Laser alignment of pyridine-2-carbaldehyde at 3 GW/cm²

Treat pyridine-2-carbaldehyde (SMILES O=Cc1ccccn1), with the dihedral N–C–C–O near 180°, as a rigid rotor with polarizabilities 16.32, 12.48 and 6.71 Å³ along its principal axes of inertia a, b and c (B3LYP/def2-SVPD), in a linearly polarized, nonresonant laser. With no angular momentum about the polarization, a state is a function of the polarization's direction n = (x, y, z) in that frame. In GHz, with L = −i n×∇ on the unit sphere, rounded rotational constants, a coupling of 0.3163 per Å³·GW/cm² and an isotropic shift dropped,

H = 5.36 L_x² + 1.61 L_y² + 1.24 L_z² − 9.12x² − 5.48y².

Ignoring nuclear spin, bound the ground level E, the distance δ to the lowest level that is odd under n → −n, and the alignment ⟨x²⟩. All claims are about this model, not about experiment.

Bounds, including derived ones, are rounded outwards (lower ones down, upper ones up). Percentages come from the printed numbers.

Write X = x², Y = y² and Z = z², so that X + Y + Z = 1. Since ‖(iL_x − w·yz)ψ‖² ≥ 0, L_x² ≥ w(Z − Y) − w²YZ for any real w, and cyclically for the other axes. The choices w = (−0.32, 1.52, −1.2) give

5.36 L_x² ≥ −1.7152(Z − Y) − 0.548864YZ,
1.61 L_y² ≥ 2.4472(X − Z) − 3.719744ZX,
1.24 L_z² ≥ −1.488(Y − X) − 1.7856XY,

so H ≥ U ≈ −5.1848X − 5.2528Y − 4.1624Z − 0.5489YZ − 3.7197ZX − 1.7856XY. A quadratic on a triangle is lowest at a corner, or at a stationary point of an edge or of the inside. The corners give −5.1848, −5.2528 and −4.1624, and the stationary points −5.6738 at (0.637, 0, 0.363), −5.6658 at (0.481, 0.519, 0) and −5.6797 at (0.567, 0.21, 0.223). Hence E ≥ −5.680, where the potential alone gives −9.12.

The table shows what each square is worth, with the other w's optimized again. If the w's add to zero, U is the local energy of the exponential of a quadratic form, as in Barta's method. Slack is the distance to the best upper bound below, −5.376294, relative to the zero-point energy 3.74.

choice | bound | slack
all three free | −5.680 | 8.1%
sum zero: (−0.32, 1.52, −1.2) | −5.680 | 8.1%
without 5.36 L_x² | −5.990 | 16%
without 1.61 L_y² | −6.51 | 30%
without 1.24 L_z² | −6.244 | 23%

Here the third free parameter gains almost nothing over Barta's form.

From above, a constant has energy −14.6/3, so E ≤ −4.866, too high by 14% of the zero-point energy. To converge, keep the spherical harmonics of one parity up to degree J (Ritz's upper bound), and among the rest replace the potential by −9.12. That lowers H and leaves only degree J + 2 coupled, while higher degrees lie above 1.24(J + 4)(J + 5) − 9.12.

J (even, odd) | E | odd level | δ | time
0, 1 | [−5.65, −4.86] | [−3.98, −3.71] | [0.8, 2.0] | 10 ms
2, 3 | [−5.3772, −5.3703] | [−3.91877, −3.91777] | [1.4515, 1.4595] | 10 ms
4, 5 | [−5.376307, −5.376294] | [−3.91868458, −3.91868366] | [1.45760, 1.45763] | 10 ms

This passes the three squares at J = 0. Without the laser δ would be 2.85, so it is now 0.51 of that. E is concave in the coefficient 9.12 of −x², with slope −⟨x²⟩. It is at least −5.33332 at 9.03 and −5.41951 at 9.21, and at most −5.37629 midway. So (−5.33332 + 5.37629)/0.09 ≤ ⟨x²⟩ ≤ (−5.37629 + 5.41951)/0.09, and the a axis of pyridine-2-carbaldehyde has 0.4774 ≤ ⟨x²⟩ ≤ 0.4803. The last Ritz state has means (0.479, 0.278, 0.244) for (X, Y, Z), uncertified.

Gaps and ratios use the printed bounds unless stated. Intermediate decimals and uncertified values are each rounded from full precision.